An electron in an island with two mirror planes and 7 facets

In nm, the crystal is cut out by z ≥ 0, x + z ≤ 5 and x + y + z ≤ 6, with their images under sign changes of x and y. Bound the lowest eigenvalue λ of the continuum −∇² with hard walls, and the confinement energy 38.1λ/m meV for an effective mass of m = 0.04 electron masses.

Bounds are rounded outwards (lower ones down, upper ones up). Gaps, percentages and energies in meV come from the printed bounds.

facet | copies | corners | area | distance from (0, 0, 2) | copies×area/distance
z = 0 | 1 | (−5, −1, 0), (0, −6, 0), (5, −1, 0), (5, 1, 0), (0, 6, 0), (−5, 1, 0) | 70 | 2 | 35
x + z = 5 | 2 | (5, −1, 0), (5, 1, 0), (0, 1, 5), (0, −1, 5) | 10√2 | 3√2/2 | 40/3
x + y + z = 6 | 4 | (5, 1, 0), (0, 6, 0), (0, 1, 5) | 25√3/2 | 4√3/3 | 75/2

The volume is 140/3 + 20 + 200/3 = 400/3, and a ball of that volume has a lower level (Faber–Krahn), so λ ≥ 0.9826. A trial state that is constant on scaled copies of the surface gives λ ≤ π²Σ(area/distance)/(3×volume) ≈ π²×85.833/(3×133.33), at most 2.118.

The section at height z has the area S = 70 − 24z + 2z² for 0 ≤ z ≤ 5. By Faber–Krahn in the plane it costs at least V = (2.4048255…)²π/S, so the lowest level of −f″ + Vf is a lower bound. With each slab's least V, integrate −f″ + Vf = 1.16f downwards from f(5) = 0:

down to z | largest S | V ≥ | −f′/f
4.75 | 1.125 | 16.1 | 5.17
4.5 | 2.500 | 7.26 | 3.04
4.25 | 4.125 | 4.40 | 2.22
4 | 6.000 | 3.02 | 1.74
3.75 | 8.125 | 2.23 | 1.40
3.5 | 10.50 | 1.73 | 1.15
3.25 | 13.13 | 1.38 | 0.935
3 | 16.00 | 1.13 | 0.751
2.75 | 19.13 | 0.949 | 0.588
2.5 | 22.50 | 0.807 | 0.434
2.25 | 26.13 | 0.695 | 0.286
2 | 30.00 | 0.605 | 0.135
1.75 | 34.13 | 0.532 | −0.023
1.5 | 38.50 | 0.471 | −0.199
1.25 | 43.13 | 0.421 | −0.407
1 | 48.00 | 0.378 | −0.676
0.75 | 53.13 | 0.341 | −1.07
0.5 | 58.50 | 0.310 | −1.76
0.25 | 64.13 | 0.283 | −3.60
0 | 70.00 | 0.259 | −47

With no node, λ ≥ 1.16. Among states even under x → −x and y → −y, Liu's Crouzeix–Raviart bound (12350 faces) puts the first two levels above 1.25 and 2.47. Given the second, Lehmann–Goerisch turns each Ritz upper bound into a lower one, here with polynomials on 78 tetrahedra:

degree | functions | lower | upper | gap/upper | time
2 | 82 | 1.341 | 1.425 | 5.9% | 20 ms
3 | 300 | 1.3837 | 1.3880 | 0.31% | 40 ms
4 | 740 | 1.38581 | 1.38635 | 0.039% | 0.1 s
6 | 2598 | 1.386093 | 1.386172 | 0.0057% | 0.7 s

With 1.386093 ≤ λ ≤ 1.386172, the energy is 1320.25 to 1320.33 meV, of which Faber–Krahn proves 71% and the slices 84%. The lowest level that is odd under x → −x lies in [2.4830, 2.4858], by the same method, so it is 1044.7 to 1047.5 meV higher. The lowest level that is odd under y → −y lies in [2.3188, 2.3200], by the same method, so it is 888.3 to 889.6 meV higher.